What an optimal T2′ certificate looks like

Example 1: ethanethiol, in 6-31G

Ethanethiol (C₂H₆S, SMILES CCS, with its heavy atoms numbered from the left). Its nuclei are fixed at these points, in Å:
C1 0.053 0.359 −1.616
C2 −0.089 −0.659 −0.503
S 0.077 0.1 1.154
H4 1.005 0.879 −1.536
H5 0.009 −0.141 −2.582
H6 −0.747 1.095 −1.57
H7 0.707 −1.402 −0.544
H8 −1.052 −1.168 −0.541
H9 −0.947 0.941 1.025
We keep 20 electrons in 36 localized RHF/6-31G orbitals, and freeze 14 core electrons. Filled in Hartree–Fock: 1 = σ(C1–C2), 2 = σ(C1–H4), 3 = σ(C1–H5), 4 = σ(C1–H6), 5 = σ(C2–S), 6 = σ(C2–H7), 7 = σ(C2–H8), 8 = sp(S), 9 = p(S), 10 = σ(S–H9). Empty: 11 = σ*(C1–C2), 12 = σ*(C1–H4), 13 = σ*(C1–H5), 14 = σ*(C1–H6), 15 = σ*(C2–S), 16 = σ*(C2–H7), 17 = σ*(C2–H8), 18 = σ*(S–H9). Outer (empty, and beyond the valence shells): 19–22 = s, px, py, pz on C1; 23–26 = s, px, py, pz on C2; 27–30 = s, px, py, pz on S; 31 = s on H4; 32 = s on H5; 33 = s on H6; 34 = s on H7; 35 = s on H8; 36 = s on H9.

H is the Hamiltonian in these orbitals, defined by its integrals rounded to doubles, and E₀ is its lowest singlet energy, in this finite basis and not the continuum. Energies are in millihartree, measured from the Hartree–Fock energy, rounded to −476.66568 hartree. Hartree–Fock means the solution that our iterations reach, which need not be the lowest. Bounds are proved, rounding errors included, and other numbers are only computed. The bounds are rounded outwards, and the windows between them come from the printed numbers. A solve can stop short of its optimum, usually by under 0.1 millihartree, so two solves of the same program can differ slightly.

A lower bound L comes from a semidefinite program that writes H − L as a sum of squares, plus terms that vanish at this electron number and spin. The P, Q and G conditions supply the squares O†O in which O is a sum of terms a_p a_q (P), of terms a†_p a†_q (Q), or of terms a†_p a_q and a constant (G). The T2′ condition supplies (C + u)†(C + u) + (C + v)(C + v)†, whose three-body parts cancel. Here C is a sum of cubic terms a†_p a_q a_r, and u and v are sums of single annihilators. We use the doublet part of T2′, in which C has spin ½ and is a sum of terms E_pq a_r, where E_pq = a†_p↑ a_q↑ + a†_p↓ a_q↓. The dual program minimizes the energy over one- and two-electron density matrices that give the vanishing terms a zero mean and no allowed square a negative one. No real state need have these relaxed density matrices. A square's mean is a quadratic form in its coefficients, so each condition says that this form's matrix has no negative eigenvalue. To write it, we normal-order the terms with respect to Hartree–Fock, and count distinct products of spin-orbital operators as orthonormal.

An upper bound comes from a trial state, for which we try two or more choices of orbitals and starting point, suggested by a rough solve with T2′, and keep the most promising. Apart from the bound, we compute the state's second-order perturbation correction, from a random sample of its terms if there are too many to sum. After the rough solve, each solve starts near the trial state's density matrices or from an earlier solution, so a relaxed value that hardly affects the lower bound can stay too close to the trial state's.

A selected-CI trial state of about 1.8 million determinants in localized orbitals gives E₀ ≤ −279.0, and second-order perturbation theory would lower its energy by 4.8. P, Q and G give E₀ ≥ −378.8, so the window between the bounds is 99.8 wide. Adding T2′ gives E₀ ≥ −286.3, a window of 7.3.

Where the energy is. The pair energy of two occupied orbitals is the mean of the terms of H that move an electron from each into the empty orbitals.
pair (a selection) | in the trial state | relaxed, with P, Q and G | relaxed, with T2′ too
1,1: σ(C1–C2), σ(C1–C2) | −14.5 | −20.5 | −14.8
3,3: σ(C1–H5), σ(C1–H5) | −18.3 | −23.7 | −18.7
5,5: σ(C2–S), σ(C2–S) | −14.2 | −18.4 | −14.4
5,6: σ(C2–S), σ(C2–H7) | −7.3 | −10.2 | −7.7
7,7: σ(C2–H8), σ(C2–H8) | −18.3 | −24.2 | −18.7
8,8: sp(S), sp(S) | −6.8 | −11.1 | −7.1
10,10: σ(S–H9), σ(S–H9) | −17.2 | −20.3 | −17.5

Where the slack is. The certificate isn't unique, since a conserved quantity such as N̂ times an annihilator can be moved between C and u and v. We move all of those out of C, which makes its coefficients traceless. A block's weight is the sum of its squared coefficients, its rank counts its orthogonal squares that weigh over 1 millihartree, and its slack is the mean of its squares in the trial state. The slacks add up to the window, apart from rounding. A spin multiplet of squares counts once in the rank, and in full in the weight. With T2′, the ranks can depend on how many squares our solver starts with, and need not be what the optimum requires. With P, Q and G alone:
block | rank | weight | slack
singlet P | 333 | 18000 | 9.56
triplet P | 248 | 34000 | 10.97
singlet Q | 29 | 2400 | 6.69
triplet Q | 1 | 110 | 0.30
singlet G | 260 | 37000 | 54.93
triplet G | 152 | 18000 | 17.19
With T2′:
block | rank | weight | slack
singlet P | 126 | 8700 | 0.13
triplet P | 96 | 6300 | 0.02
singlet Q | 4 | 320 | 0.06
triplet Q | 0 | under 1 | 0.00
singlet G | 21 | 2300 | 0.80
triplet G | 13 | 260 | 0.00
T2′ | 39 | 46000 | 6.12

Dressed annihilators. The Hartree–Fock state is annihilated by a_s if s is empty and by a†_s if s is filled. So call a_s the leading term of s, in u if s is empty and in v if it is filled. Let Z be the Gram matrix of the T2′ squares' coefficients, shared equally between the two spins, and let W be its block on the leading terms. Column s of Z W⁻¹ defines a square τ_s with the coefficient 1 on the leading term of s and 0 on the other leading terms. With no repulsion, W could be f − μ on the empty orbitals and μ − f on the filled ones, for the Fock matrix f and a Fermi level μ. The table compares them, for the valence orbitals and one outer orbital of each type. It then gives, in thousandths, the trial state's mean of the leading term's square alone (n_s or 1 − n_s, for one spin), its mean of τ_s, and the mean of τ_s at the relaxed density matrices of P, Q and G, where a negative value is a violation. We start the solver with each W_ss near |f_ss − μ|. We stop it once the bound has settled, so a W_ss that hardly affects the bound can still be well off its optimal value.
orbital (a selection) | f_ss | W_ss | leading term alone | τ_s | τ_s, relaxed
1 σ(C1–C2) | −734 | 458 | 15.8 | 0.51 | −11.1
2 σ(C1–H4) | −660 | 419 | 14.1 | 0.37 | −6.8
3 σ(C1–H5) | −664 | 426 | 14.2 | 0.38 | −6.8
4 σ(C1–H6) | −665 | 424 | 14.2 | 0.37 | −6.9
5 σ(C2–S) | −674 | 438 | 19.0 | 0.52 | −9.6
6 σ(C2–H7) | −686 | 440 | 14.4 | 0.41 | −7.8
7 σ(C2–H8) | −688 | 441 | 14.3 | 0.40 | −7.0
8 sp(S) | −654 | 434 | 9.6 | 0.37 | −5.8
9 p(S) | −372 | 168 | 8.5 | 0.45 | 5.5
10 σ(S–H9) | −700 | 482 | 14.9 | 0.28 | −5.5
11 σ*(C1–C2) | 600 | 405 | 13.4 | 0.37 | −8.5
12 σ*(C1–H4) | 638 | 460 | 10.9 | 0.21 | −3.3
13 σ*(C1–H5) | 634 | 456 | 11.0 | 0.22 | −3.3
14 σ*(C1–H6) | 634 | 456 | 10.9 | 0.21 | −3.2
15 σ*(C2–S) | 328 | 175 | 19.5 | 0.57 | −10.6
16 σ*(C2–H7) | 615 | 434 | 11.2 | 0.22 | −3.5
17 σ*(C2–H8) | 618 | 438 | 11.3 | 0.23 | −3.8
18 σ*(S–H9) | 373 | 243 | 15.3 | 0.31 | −5.2
19 outer s(C1) | 1418 | 1226 | 0.7 | 0.04 | −0.2
20 outer px(C1) | 810 | 670 | 2.1 | 0.11 | −0.9
27 outer s(S) | 597 | 482 | 3.6 | 0.14 | −1.1
28 outer px(S) | 549 | 446 | 3.6 | 0.13 | −0.9
31 outer s(H4) | 907 | 749 | 1.3 | 0.06 | −0.2

Off the diagonal:
orbitals (a selection) | f_st | W_st
8,10 (occupied) | −176 | 160
5,8 (occupied) | −164 | 142
5,10 (occupied) | −110 | 93
1,7 (occupied) | −106 | 93
13,32 (empty) | 407 | 343
18,36 (empty) | 316 | 266
11,22 (empty) | −149 | −119
13,22 (empty) | 140 | 104

Double excitations. If the state has the amplitude t on the excitation i↑ j↓ → a↑ b↓, then to first order τ_a needs the term −t E_bj a_i and τ_i the term t E_jb a_a, in order to vanish on it. First-order perturbation theory with the diagonal of f gives t = −(ai|bj)/Δ, where Δ = f_aa + f_bb − f_ii − f_jj. The trial state's counterpart is ⟨a†_a↑ a†_b↓ a_j↓ a_i↑⟩.
i,j → a,b (a selection) | (ai|bj) | Δ | first-order t | trial state | coefficient in τ_a | in τ_i
1,1 → 11,11: σ(C1–C2), σ(C1–C2) → σ*(C1–C2), σ*(C1–C2) | 151 | 2668 | −0.057 | −0.073 | 0.073 | −0.066
1,5 → 11,15: σ(C1–C2), σ(C2–S) → σ*(C1–C2), σ*(C2–S) | −46 | 2336 | 0.020 | 0.021 | −0.022 | 0.019
2,2 → 31,31: σ(C1–H4), σ(C1–H4) → outer s(H4), outer s(H4) | 75 | 3134 | −0.024 | −0.026 | 0.024 | −0.020
3,3 → 13,13: σ(C1–H5), σ(C1–H5) → σ*(C1–H5), σ*(C1–H5) | 158 | 2596 | −0.061 | −0.083 | 0.078 | −0.065
3,3 → 32,32: σ(C1–H5), σ(C1–H5) → outer s(H5), outer s(H5) | 75 | 3106 | −0.024 | −0.026 | 0.024 | −0.020
4,4 → 33,33: σ(C1–H6), σ(C1–H6) → outer s(H6), outer s(H6) | 76 | 3126 | −0.024 | −0.027 | 0.025 | −0.020
5,5 → 15,15: σ(C2–S), σ(C2–S) → σ*(C2–S), σ*(C2–S) | 131 | 2004 | −0.065 | −0.090 | 0.089 | −0.086
5,6 → 15,16: σ(C2–S), σ(C2–H7) → σ*(C2–S), σ*(C2–H7) | 47 | 2303 | −0.020 | −0.022 | 0.024 | −0.022
5,7 → 15,17: σ(C2–S), σ(C2–H8) → σ*(C2–S), σ*(C2–H8) | 46 | 2308 | −0.020 | −0.022 | 0.023 | −0.021
6,6 → 34,34: σ(C2–H7), σ(C2–H7) → outer s(H7), outer s(H7) | 73 | 3176 | −0.023 | −0.025 | 0.022 | −0.020
7,7 → 17,17: σ(C2–H8), σ(C2–H8) → σ*(C2–H8), σ*(C2–H8) | 158 | 2612 | −0.060 | −0.082 | 0.078 | −0.067
8,8 → 15,15: sp(S), sp(S) → σ*(C2–S), σ*(C2–S) | 41 | 1964 | −0.021 | −0.027 | 0.024 | −0.034
8,8 → 18,18: sp(S), sp(S) → σ*(S–H9), σ*(S–H9) | 47 | 2054 | −0.023 | −0.031 | 0.032 | −0.037
8,10 → 18,18: sp(S), σ(S–H9) → σ*(S–H9), σ*(S–H9) | −16 | 2100 | 0.008 | 0.025 | −0.026 | 0.025
9,9 → 27,27: p(S), p(S) → outer s(S), outer s(S) | 38 | 1938 | −0.020 | −0.026 | 0.027 | −0.022
10,10 → 18,18: σ(S–H9), σ(S–H9) → σ*(S–H9), σ*(S–H9) | 140 | 2146 | −0.065 | −0.095 | 0.083 | −0.088
10,10 → 36,36: σ(S–H9), σ(S–H9) → outer s(H9), outer s(H9) | 72 | 3286 | −0.022 | −0.023 | 0.020 | −0.018

Other terms. These are the largest coefficients of E_pq a_r in some of the τ_s. Before each we give the integral (sr|pq), to which its product with a†_s contributes.

τ_3, led by σ(C1–H5):
p,q,r | (sr|pq) | coefficient
32,32,3: outer s(H5), outer s(H5), σ(C1–H5) | 493 | −0.21
13,13,3: σ*(C1–H5), σ*(C1–H5), σ(C1–H5) | 631 | −0.19
32,13,32: outer s(H5), σ*(C1–H5), outer s(H5) | −74 | 0.17
32,32,13: outer s(H5), outer s(H5), σ*(C1–H5) | −115 | 0.17
32,13,13: outer s(H5), σ*(C1–H5), σ*(C1–H5) | −33 | 0.13
3,3,3: σ(C1–H5), σ(C1–H5), σ(C1–H5) | 678 | −0.12
13,32,3: σ*(C1–H5), outer s(H5), σ(C1–H5) | 125 | −0.09
13,3,13: σ*(C1–H5), σ(C1–H5), σ*(C1–H5) | 158 | −0.08

τ_5, led by σ(C2–S):
p,q,r | (sr|pq) | coefficient
8,8,15: sp(S), sp(S), σ*(C2–S) | −96 | 0.15
30,30,15: outer pz(S), outer pz(S), σ*(C2–S) | −59 | 0.14
9,9,15: p(S), p(S), σ*(C2–S) | −77 | 0.13
18,18,15: σ*(S–H9), σ*(S–H9), σ*(C2–S) | −68 | 0.13
29,29,15: outer py(S), outer py(S), σ*(C2–S) | −54 | 0.12
10,10,15: σ(S–H9), σ(S–H9), σ*(C2–S) | −69 | 0.12
27,27,15: outer s(S), outer s(S), σ*(C2–S) | −48 | 0.12
28,28,15: outer px(S), outer px(S), σ*(C2–S) | −51 | 0.12

τ_6, led by σ(C2–H7):
p,q,r | (sr|pq) | coefficient
34,34,6: outer s(H7), outer s(H7), σ(C2–H7) | 492 | −0.19
34,16,34: outer s(H7), σ*(C2–H7), outer s(H7) | −73 | 0.18
16,16,6: σ*(C2–H7), σ*(C2–H7), σ(C2–H7) | 635 | −0.18
34,34,16: outer s(H7), outer s(H7), σ*(C2–H7) | −115 | 0.17
34,16,16: outer s(H7), σ*(C2–H7), σ*(C2–H7) | −32 | 0.13
6,6,6: σ(C2–H7), σ(C2–H7), σ(C2–H7) | 685 | −0.12
16,34,6: σ*(C2–H7), outer s(H7), σ(C2–H7) | 127 | −0.08
16,6,16: σ*(C2–H7), σ(C2–H7), σ*(C2–H7) | 158 | −0.07

τ_7, led by σ(C2–H8):
p,q,r | (sr|pq) | coefficient
35,35,7: outer s(H8), outer s(H8), σ(C2–H8) | 495 | −0.20
17,17,7: σ*(C2–H8), σ*(C2–H8), σ(C2–H8) | 636 | −0.18
35,17,35: outer s(H8), σ*(C2–H8), outer s(H8) | −74 | 0.18
35,35,17: outer s(H8), outer s(H8), σ*(C2–H8) | −114 | 0.17
35,17,17: outer s(H8), σ*(C2–H8), σ*(C2–H8) | −31 | 0.12
7,7,7: σ(C2–H8), σ(C2–H8), σ(C2–H8) | 688 | −0.12
17,35,7: σ*(C2–H8), outer s(H8), σ(C2–H8) | 127 | −0.08
17,7,17: σ*(C2–H8), σ(C2–H8), σ*(C2–H8) | 158 | −0.08

How the squares rebuild H. The term a†_s↑ a†_p↓ a_q↓ a_r↑ has the coefficient (sr|pq) in H. The T2′ squares supply it through products of a cubic term with a single operator from u or v, which can carry any of the four indices, and through products of two cubic terms. Up to rounding, the parts in each row add up to the integral.
integral (a selection) | value | single s | single r | single p | single q | two cubic terms | P | Q and G
(4,14|4,14) | 158 | 28 | 39 | 28 | 39 | −5 | 14 | 16
(4,33|14,33) | −74 | −15 | −21 | 1 | −25 | 4 | −17 | −1
(6,16|6,16) | 158 | 28 | 37 | 28 | 37 | −5 | 15 | 17
(8,9|8,9) | 81 | 17 | 7 | 17 | 7 | 0 | 0 | 34
(8,9|27,29) | 37 | 19 | 7 | 3 | 3 | 4 | 0 | 0
(10,36|18,36) | −76 | −14 | −25 | 0 | −23 | 3 | −16 | 0
(16,34|16,34) | 84 | −4 | −20 | −4 | −20 | −7 | 139 | 0
(18,36|18,36) | 88 | 1 | 7 | 1 | 7 | −4 | 75 | 0

Example 2: thiirene with its C2–H5 bond stretched to 1.45 Å, in 6-31G

The definitions and methods carry over from above, with every symbol now referring to this example.

Thiirene (C₂H₂S, SMILES C1=CS1, with its heavy atoms numbered from the left), with its C2–H5 bond stretched from 1.06 to 1.45 Å. Its nuclei are fixed at these points, in Å:
C1 −0.676 0.867 0
C2 0.605 0.901 0
S 0.011 −0.842 0
H4 −1.644 1.301 0
H5 1.894 1.564 0
We keep 16 electrons in 28 localized RHF/6-31G orbitals, and freeze 14 core electrons. Filled in Hartree–Fock: 1 = σ(C1–C2), 2 = πz(C1–C2), 3 = σ(C1–S), 4 = σ(C1–H4), 5 = σ(C2–S), 6 = σ(C2–H5), 7 = s(S), 8 = pz(S). Empty: 9 = σ*(C1–C2), 10 = πz*(C1–C2), 11 = σ*(C1–S), 12 = σ*(C1–H4), 13 = σ*(C2–S), 14 = σ*(C2–H5). Outer (empty, and beyond the valence shells): 15–18 = s, px, py, pz on C1; 19–22 = s, px, py, pz on C2; 23–26 = s, px, py, pz on S; 27 = s on H4; 28 = s on H5.

Energies are in millihartree, measured from the Hartree–Fock energy, rounded to −474.16158 hartree.

A selected-CI trial state of about 2 million determinants in localized orbitals gives E₀ ≤ −279.9, and second-order perturbation theory would lower its energy by 2.0. P, Q and G give E₀ ≥ −377.8, so the window between the bounds is 97.9 wide. Adding T2′ gives E₀ ≥ −285.7, a window of 5.8.

Where the energy is.
pair (a selection) | in the trial state | relaxed, with P, Q and G | relaxed, with T2′ too
1,2: σ(C1–C2), πz(C1–C2) | −20.5 | −25.9 | −20.9
2,2: πz(C1–C2), πz(C1–C2) | −27.7 | −31.5 | −28.1
3,3: σ(C1–S), σ(C1–S) | −15.5 | −20.0 | −15.8
4,4: σ(C1–H4), σ(C1–H4) | −17.5 | −24.4 | −17.8
5,5: σ(C2–S), σ(C2–S) | −16.0 | −20.4 | −16.3
6,6: σ(C2–H5), σ(C2–H5) | −25.6 | −32.4 | −26.0

Where the slack is. With P, Q and G alone:
block | rank | weight | slack
singlet P | 205 | 14000 | 8.95
triplet P | 150 | 22000 | 7.21
singlet Q | 26 | 1800 | 7.49
triplet Q | 6 | 440 | 2.14
singlet G | 167 | 26000 | 53.55
triplet G | 100 | 12000 | 18.52
With T2′:
block | rank | weight | slack
singlet P | 81 | 5600 | 0.10
triplet P | 62 | 3700 | 0.01
singlet Q | 4 | 350 | 0.08
triplet Q | 0 | under 1 | 0.00
singlet G | 16 | 2100 | 0.77
triplet G | 12 | 190 | 0.00
T2′ | 30 | 33000 | 4.73

Dressed annihilators.
orbital (a selection) | f_ss | W_ss | leading term alone | τ_s | τ_s, relaxed
1 σ(C1–C2) | −957 | 572 | 13.8 | 0.40 | −11.3
2 πz(C1–C2) | −445 | 161 | 52.2 | 1.09 | −5.5
3 σ(C1–S) | −619 | 318 | 27.4 | 0.76 | −16.5
4 σ(C1–H4) | −770 | 438 | 14.2 | 0.38 | −10.5
5 σ(C2–S) | −603 | 303 | 28.1 | 0.78 | −15.9
6 σ(C2–H5) | −640 | 335 | 31.3 | 0.60 | −16.1
7 s(S) | −743 | 437 | 11.1 | 0.36 | −9.6
8 pz(S) | −364 | 75 | 9.3 | 0.85 | 17.0
9 σ*(C1–C2) | 896 | 742 | 11.3 | 0.22 | −6.6
10 πz*(C1–C2) | 206 | 123 | 48.4 | 1.06 | −11.9
11 σ*(C1–S) | 273 | 186 | 26.4 | 0.70 | −12.8
12 σ*(C1–H4) | 644 | 523 | 10.9 | 0.20 | −3.5
13 σ*(C2–S) | 275 | 188 | 27.1 | 0.74 | −13.5
14 σ*(C2–H5) | 279 | 195 | 30.8 | 0.66 | −5.5
15 outer s(C1) | 1101 | 989 | 1.7 | 0.07 | −0.9
16 outer px(C1) | 957 | 882 | 1.3 | 0.06 | −0.6
23 outer s(S) | 537 | 486 | 4.3 | 0.12 | −1.1
24 outer px(S) | 556 | 506 | 2.6 | 0.09 | −0.8
27 outer s(H4) | 775 | 667 | 1.3 | 0.05 | 0.0

Off the diagonal:
orbitals (a selection) | f_st | W_st
1,3 (occupied) | −179 | 154
1,5 (occupied) | −172 | 149
3,5 (occupied) | −166 | 140
3,7 (occupied) | −152 | 129
12,27 (empty) | 393 | 321
14,28 (empty) | 242 | 181
9,12 (empty) | −192 | −165
20,28 (empty) | 169 | 147

Double excitations.
i,j → a,b (a selection) | (ai|bj) | Δ | first-order t | trial state | coefficient in τ_a | in τ_i
1,1 → 9,9: σ(C1–C2), σ(C1–C2) → σ*(C1–C2), σ*(C1–C2) | 145 | 3706 | −0.039 | −0.048 | 0.047 | −0.043
1,2 → 9,10: σ(C1–C2), πz(C1–C2) → σ*(C1–C2), πz*(C1–C2) | 110 | 2504 | −0.044 | −0.047 | 0.048 | −0.043
2,2 → 10,10: πz(C1–C2), πz(C1–C2) → πz*(C1–C2), πz*(C1–C2) | 147 | 1302 | −0.113 | −0.165 | 0.179 | −0.156
2,3 → 10,11: πz(C1–C2), σ(C1–S) → πz*(C1–C2), σ*(C1–S) | 57 | 1543 | −0.037 | −0.040 | 0.047 | −0.042
2,5 → 10,13: πz(C1–C2), σ(C2–S) → πz*(C1–C2), σ*(C2–S) | −56 | 1529 | 0.037 | 0.039 | −0.046 | 0.042
2,6 → 10,14: πz(C1–C2), σ(C2–H5) → πz*(C1–C2), σ*(C2–H5) | −43 | 1570 | 0.027 | 0.031 | −0.035 | 0.031
3,3 → 11,11: σ(C1–S), σ(C1–S) → σ*(C1–S), σ*(C1–S) | 127 | 1784 | −0.071 | −0.098 | 0.101 | −0.092
3,5 → 11,13: σ(C1–S), σ(C2–S) → σ*(C1–S), σ*(C2–S) | 43 | 1770 | −0.024 | −0.032 | 0.036 | −0.034
4,4 → 12,12: σ(C1–H4), σ(C1–H4) → σ*(C1–H4), σ*(C1–H4) | 156 | 2828 | −0.055 | −0.075 | 0.065 | −0.057
5,5 → 13,13: σ(C2–S), σ(C2–S) → σ*(C2–S), σ*(C2–S) | 126 | 1756 | −0.072 | −0.098 | 0.099 | −0.093
6,2 → 10,14: σ(C2–H5), πz(C1–C2) → πz*(C1–C2), σ*(C2–H5) | −17 | 1570 | 0.011 | 0.034 | −0.034 | 0.026
6,6 → 14,14: σ(C2–H5), σ(C2–H5) → σ*(C2–H5), σ*(C2–H5) | 157 | 1838 | −0.085 | −0.134 | 0.100 | −0.109
7,7 → 11,11: s(S), s(S) → σ*(C1–S), σ*(C1–S) | 50 | 2032 | −0.025 | −0.030 | 0.031 | −0.039
7,7 → 13,13: s(S), s(S) → σ*(C2–S), σ*(C2–S) | 49 | 2036 | −0.024 | −0.030 | 0.031 | −0.039
8,8 → 26,26: pz(S), pz(S) → outer pz(S), outer pz(S) | 67 | 1858 | −0.036 | −0.045 | 0.043 | −0.013

Other terms.

τ_3, led by σ(C1–S):
p,q,r | (sr|pq) | coefficient
7,7,11: s(S), s(S), σ*(C1–S) | −101 | 0.14
28,28,14: outer s(H5), outer s(H5), σ*(C2–H5) | −42 | 0.13
8,8,11: pz(S), pz(S), σ*(C1–S) | −78 | 0.13
26,26,11: outer pz(S), outer pz(S), σ*(C1–S) | −55 | 0.12
12,12,11: σ*(C1–H4), σ*(C1–H4), σ*(C1–S) | 124 | −0.12
24,24,11: outer px(S), outer px(S), σ*(C1–S) | −57 | 0.12
28,14,14: outer s(H5), σ*(C2–H5), σ*(C2–H5) | −13 | 0.12
23,23,11: outer s(S), outer s(S), σ*(C1–S) | −51 | 0.12

τ_6, led by σ(C2–H5):
p,q,r | (sr|pq) | coefficient
28,28,14: outer s(H5), outer s(H5), σ*(C2–H5) | −125 | 0.24
28,28,6: outer s(H5), outer s(H5), σ(C2–H5) | 438 | −0.23
28,14,28: outer s(H5), σ*(C2–H5), outer s(H5) | −71 | 0.21
28,14,14: outer s(H5), σ*(C2–H5), σ*(C2–H5) | −55 | 0.19
14,14,6: σ*(C2–H5), σ*(C2–H5), σ(C2–H5) | 563 | −0.19
6,14,14: σ(C2–H5), σ*(C2–H5), σ*(C2–H5) | 157 | −0.11
14,14,14: σ*(C2–H5), σ*(C2–H5), σ*(C2–H5) | −19 | 0.11
6,6,6: σ(C2–H5), σ(C2–H5), σ(C2–H5) | 584 | −0.10

τ_10, led by πz*(C1–C2):
p,q,r | (sr|pq) | coefficient
4,4,2: σ(C1–H4), σ(C1–H4), πz(C1–C2) | 130 | 0.18
10,2,2: πz*(C1–C2), πz(C1–C2), πz(C1–C2) | 147 | 0.18
6,6,2: σ(C2–H5), σ(C2–H5), πz(C1–C2) | −114 | −0.16
12,12,2: σ*(C1–H4), σ*(C1–H4), πz(C1–C2) | 121 | 0.16
14,14,2: σ*(C2–H5), σ*(C2–H5), πz(C1–C2) | −103 | −0.15
18,18,2: outer pz(C1), outer pz(C1), πz(C1–C2) | 100 | 0.14
22,10,10: outer pz(C2), πz*(C1–C2), πz*(C1–C2) | 74 | 0.13
18,10,10: outer pz(C1), πz*(C1–C2), πz*(C1–C2) | −70 | −0.12

How the squares rebuild H.
integral (a selection) | value | single s | single r | single p | single q | two cubic terms | P | Q and G
(1,2|1,2) | 66 | 21 | 4 | 21 | 4 | 6 | 0 | 10
(4,12|4,12) | 156 | 25 | 37 | 25 | 37 | −6 | 19 | 18
(6,14|6,14) | 157 | 37 | 21 | 37 | 21 | 1 | 21 | 19
(6,14|20,14) | −72 | −6 | −2 | −16 | −5 | −13 | −15 | −14
(6,28|14,28) | −71 | −8 | −14 | 0 | −15 | −4 | −30 | 0
(7,8|7,8) | 98 | 18 | 4 | 18 | 4 | 2 | 0 | 52
(12,27|12,27) | 85 | −5 | −23 | −5 | −23 | −3 | 142 | 1
(14,28|14,28) | 97 | −1 | −24 | −1 | −24 | −4 | 150 | 0